Weighted cluster bounds for the Kondo lattice model on the checkerboard lattice at n = 1

Spin-½ electrons move on an infinite two-dimensional lattice with sites A and B in each cell. Each site i also has a localized spin ½, labelled i′. Each cell's bonds, with the far end's cell offset in brackets, are of two types:
  α (sides): A–B, A–B(1,0), B–A(0,1), A–B(1,−1), with t = 1
  β (diagonals): A–A(1,0), B–B(0,1), with t = 0.25
Each site has six bonds.

  H = −Σ_bonds t T_ij + Σ_sites J_K S_i·S_i′,

with T_ij = Σ_σ (c†_iσ c_jσ + h.c.), n_i = n_i↑ + n_i↓ and S_i the spin at i. Here J_K = 3. There is n = 1 electron per site, and e is the ground-state energy per site. How well do clusters of 2 to 6 sites, and stars, bound e from below?

Bounds are rounded outwards (lower ones down, upper ones up), and levels are rounded down unless marked “about”. Unless stated otherwise, gaps and percentages come from the printed numbers.

Single bonds. Sharing each site's terms equally among its bonds writes H as a sum of two-site operators h.
  α, 4 per cell: h = −T_12 + 0.5(S_1·S_1′ + S_2·S_2′). With N = 0 to 4 electrons the lowest levels are 0, −0.125 − 0.25√21 ≥ −1.2707, −2.0610, −0.125 − 0.25√21 ≥ −1.2707 and 0.
  β, 2 per cell: h = −0.25 T_12 + 0.5(S_1·S_1′ + S_2·S_2′). The levels are 0, −0.125 − 0.25√3 ≥ −0.5581, −0.125 − 0.125√33 ≥ −0.8431, −0.125 − 0.25√3 ≥ −0.5581 and 0.
The minima add, so e ≥ [4 × (−2.061) + 2 × (−0.8431)]/2 = −4.9651.

Stars. Give each site its own terms and half of each of its bonds. Its neighbours then enter through a single orbital 2, with hopping ½√(Σt²).
  Σt² = 4 × 1² + 2 × 0.25², so h = −√1.03125 T_12 + 3 S_1·S_1′, with lowest levels 0, −1.125 − 0.875√3 ≥ −2.6406, −2.7887, −1.125 − 0.875√3 ≥ −2.6406 and 0 for N = 0 to 4.
So e ≥ 2 × (−2.7887)/2 = −2.7887.

Upper bounds come from trial states. Uncorrelated sites, filled at random so as to minimize just the on-site terms, have energy −2.25. A Fermi sea among frozen local spins (hardly any net spin) gives e ≤ −1.8939. Separate strips holding 2/3 of the bonds, in matrix-product states of bond dimension 120, give e ≤ −2.5901. A gap is the distance from a lower bound to −2.5901, relative to the energy −2.25 + 2.5901 = 0.3401 gained over the uncorrelated sites.

Anderson's clusters. Averaging a ground state over the lattice's symmetries keeps its energy and gives equivalent terms equal means. All sites are equivalent. So if a cluster operator h has the same total coefficient, for each type of term, as one cell of H − μ Σ n_i, then 2e − 2μ = ⟨h⟩, which is at least the lowest level λ of h over all sectors of particle number and Sᶻ. Each bound has its own best μ, and a cluster's means refer to a mixture of the lowest states of h with the right density. The table gives the lower bound on e when each total is shared equally, and when the shares are optimized. Sites are named by position, so B10 is site B of cell (1,0).
row | sites | shape | bonds | largest sector | equal weights | optimized | gap | seconds
(a) | A01 B10 A11 | triangle | 2α 1β | 56 | −3.6587 | −3.3502 | 223% | <0.1
(b) | A01 B10 A11 B11 | complete graph | 4α 2β | 346 | −3.1317 | −3.1317 | 159% | 0.1
(c) | A01 B01 B10 A11 B11 | four triangles, one dangling site | 5α 2β | 2252 | −3.1410 | −2.9537 | 107% | 4
(d) | A01 A02 B10 A11 B11 A12 | five triangles | 6α 3β | 15184 | −3.1306 | −2.7959 | 61% | 59
With equal weights (c) loses to some smaller cluster. Optimized, (c) with 5 sites beats every equal-weight row. No row reaches the star bound.

Number the sites as listed, from 1. Row (a) has bonds α 12 23, β 13. Its optimized weights, at μ = 0.54, round to
  h = −4(T_12 + T_23)/2 − 0.5 T_13 + 0.04(S_1·S_1′ + S_3·S_3′)/2 + 5.96 S_2·S_2′ − 0.98(n_1 + n_3)/2 − 0.1 n_2.
With 0, 1, 2, … electrons the lowest levels are about 0.00, −6.13, −7.774, −7.780, −7.769, −7.746, −2.16. The proved minimum gives e ≥ [−7.7804 + 0.54 × 2]/2 = −3.3502.

Row (c) has bonds α 12 13 15 34 45, β 14 35. In its certificate, at μ = 0.23, h is the sum over rows of the coefficient times the average of the operators.
operators | equal share | mean at equal shares (uncertified) | optimized coefficient, rounded
T_ij on α bonds, total −4:
  T_12 | 1/5 | 0.96 | −1.08
  T_13, T_15 | 2/5 | 0.69 | −2.54
  T_34, T_45 | 2/5 | 0.80 | −0.38
T_ij on β bonds, total −0.5:
  T_14 | 1/2 | 0.13 | −0.39
  T_35 | 1/2 | 0.13 | −0.11
S_i·S_i′, total 6:
  S_1·S_1′ | 1/5 | −0.41 | 5.25
  S_2·S_2′ | 1/5 | −0.58 | 0
  S_3·S_3′, S_5·S_5′ | 2/5 | −0.53 | 0.46
  S_4·S_4′ | 1/5 | −0.50 | 0.29
n_i, total −0.46:
  n_1 | 1/5 | 0.99 | −0.06
  n_2 | 1/5 | 1.03 | 0.04
  n_3, n_5 | 2/5 | 1.00 | −0.33
  n_4 | 1/5 | 0.99 | −0.11
The levels are about 0.00, −4.97, −5.82, −6.16, −6.369, −6.368, −6.365, −6.28, −6.08, −5.70, −0.92. The proved minimum gives e ≥ [−6.3689 + 0.23 × 2]/2 ≥ −2.9545. A separate certificate, not shown, has less rounded coefficients, and its own minimum over all particle numbers gives −2.9537. Equal weights let ⟨T_12⟩ exceed ⟨T_13⟩ by 0.27, and the optimum brings both to about 0.70.

Reweighting (c) gains 0.1873, or 34% of its gap at equal weights. By the unrounded bounds of separate runs, reweighting only S_i·S_i′ gives 56% of that gain, only T_ij gives 4% and only n_i gives 1%. Reweighting all but S_i·S_i′ gives 5%, all but T_ij gives 59% and all but n_i gives 96%.

The gap 0.3636 of (c) splits among the terms of H by the difference of their uncertified means:
term | coefficient per site | mean in the bound | in the best trial state | part of the gap
T_ij on α bonds | −2 | 0.7029 | 0.3286 | 0.7486
T_ij on β bonds | −0.25 | 0.1446 | 0.0468 | 0.0245
S_i·S_i′ | 3 | −0.5039 | −0.6404 | −0.4095

Result: −2.7887 ≤ e ≤ −2.5901, a gap of 58%. The lower bound comes from the stars, as worked above.